80 spins with all-to-all anisotropic exchange: bounds from sums of squares

80 spins ½ in a fully symmetric state have antiferromagnetic couplings along x and ferromagnetic ones along y, in a field (0, 0, 400). On the 81 states of S = 40, with [S_x, S_y] = iS_z,
H = S_x² − 3 S_y² − 400 S_z.
Bound the lowest eigenvalue E.

Bounds are rounded outwards (lower ones down, upper ones up). Gaps come from the printed numbers, unless stated otherwise.

A coherent state along the unit vector n has ⟨S_x²⟩ = 1580 n_x² + 20, so ⟨H⟩ = 1580 n_x² − 4740 n_y² − 16000 n_z − 40. At n = (0, 0, 1), E ≤ −16040.0. At the unrounded minimum the curvatures of ⟨H⟩/S are 163.0 and 479.0, so harmonic fluctuations would lower its −16040.00 by (√479.0 − √163.0)²/4, to −16060.79 (uncertified). With m the projection on the unrounded best n, the states m = 39 and 38 lie 321 and 644 above m = 40, and |⟨40|H|38⟩| ≈ 112. Mixing m ≥ 38 gives E ≤ −16059.06, m ≥ 36 gives E ≤ −16060.72 and m ≥ 32 gives E ≤ −16060.85.

Berezin–Lieb. H is an integral over coherent-state projectors, which resolve the identity, of a function found by S_x → 41 n_x and S_x² → 41·41.5 n_x² − 20.5. So E is at least that function's minimum on the sphere. The function is 1701.5 n_x² − 5104.5 n_y² − 16400 n_z + 41. Adding 8167.2 (n² − 1) and completing squares, E ≥ 41 − 8167.2 − 8200²/8167.2 ≥ −16359.2.

Real squares. Adding 4.94 times the Casimir S_x² + S_y² + S_z² = 1640 gives H + 8101.6 = 5.94 S_x² + 1.94 S_y² + 4.94 S_z² − 400 S_z. Completing each square, E ≥ −8101.6 − 200²/4.94 ≥ −16198.8. Equality would need the sharp values S_x = 0, S_y = 0 and S_z ≈ 40.5, against ΔS_x ΔS_y ≥ |⟨S_z⟩|/2 ≈ 20.25.

Complex squares are positive too, and bring in the commutators:
A = 5.968 S_x + 3.427 iS_y, A†A = 35.617024 S_x² + 11.744329 S_y² − 20.452336 S_z,
B = 4.968 S_z − 198.2865, B†B = 24.681024 S_z² − 1970.174664 S_z + 39317.53608225.
With 4.968 times the Casimir,
H + 8147.52 = 5.968 S_x² + 1.968 S_y² + 4.968 S_z² − 400 S_z = A†A/5.968 + B†B/4.968 + r S_y² − 198.2865²/4.968,
where r = 1.968 − 3.427²/5.968 ≈ 0.00012 > 0. So E ≥ −8147.52 − 198.2865²/4.968 ≥ −16061.68.

Diagonalization gives E ≤ −16060.8577, which is about 20.9 below the best coherent state's −16040.00. Gaps are shares of that 20.9. The ground state's unrounded moments give ⟨A†A/5.968⟩ ≈ 0.039, ⟨B†B/4.968⟩ ≈ 0.78 and ⟨r S_y²⟩ ≈ 0.0040. The best sums of squares of polynomials of degree d in the spin give these bounds, beside the (uncertified) moments of their dual solutions. Each row has its own certificate, which isn't printed, so d = 1 can beat the rounded squares above.
d | operators | E ≥ | gap | ⟨S_x²⟩ | ⟨S_y²⟩ | ⟨S_z²⟩ | ⟨S_z⟩ | time
1 | 4 | −16061.6734 | 3.9% | 11.46 | 34.77 | 1593.77 | 39.92 | 30 ms
2 | 9 | −16060.8578 | 0.00048% | 11.73 | 33.97 | 1594.30 | 39.93 | 60 ms
exact | – | −16060.8578 | – | 11.73 | 33.97 | 1594.30 | 39.93 | –

For other spins, with the linear terms multiplied by S/40, the energy, that scale and each method's gap are below. The row S = 40 uses the figures above, and the others unrounded ones.
S | E ≤ | scale | Berezin–Lieb | real squares | d = 1 | d = 2
10 | −1014.8 | 4.82 | 1538% | 705% | 16% | ≤0.01%
20 | −4030.1 | 10.2 | 1466% | 676% | 7.9% | ≤0.01%
40 | −16060.8 | 20.9 | 1427% | 660% | 3.9% | 0.00048%
80 | −64122.2 | 42.3 | 1411% | 654% | 1.9% | ≤0.01%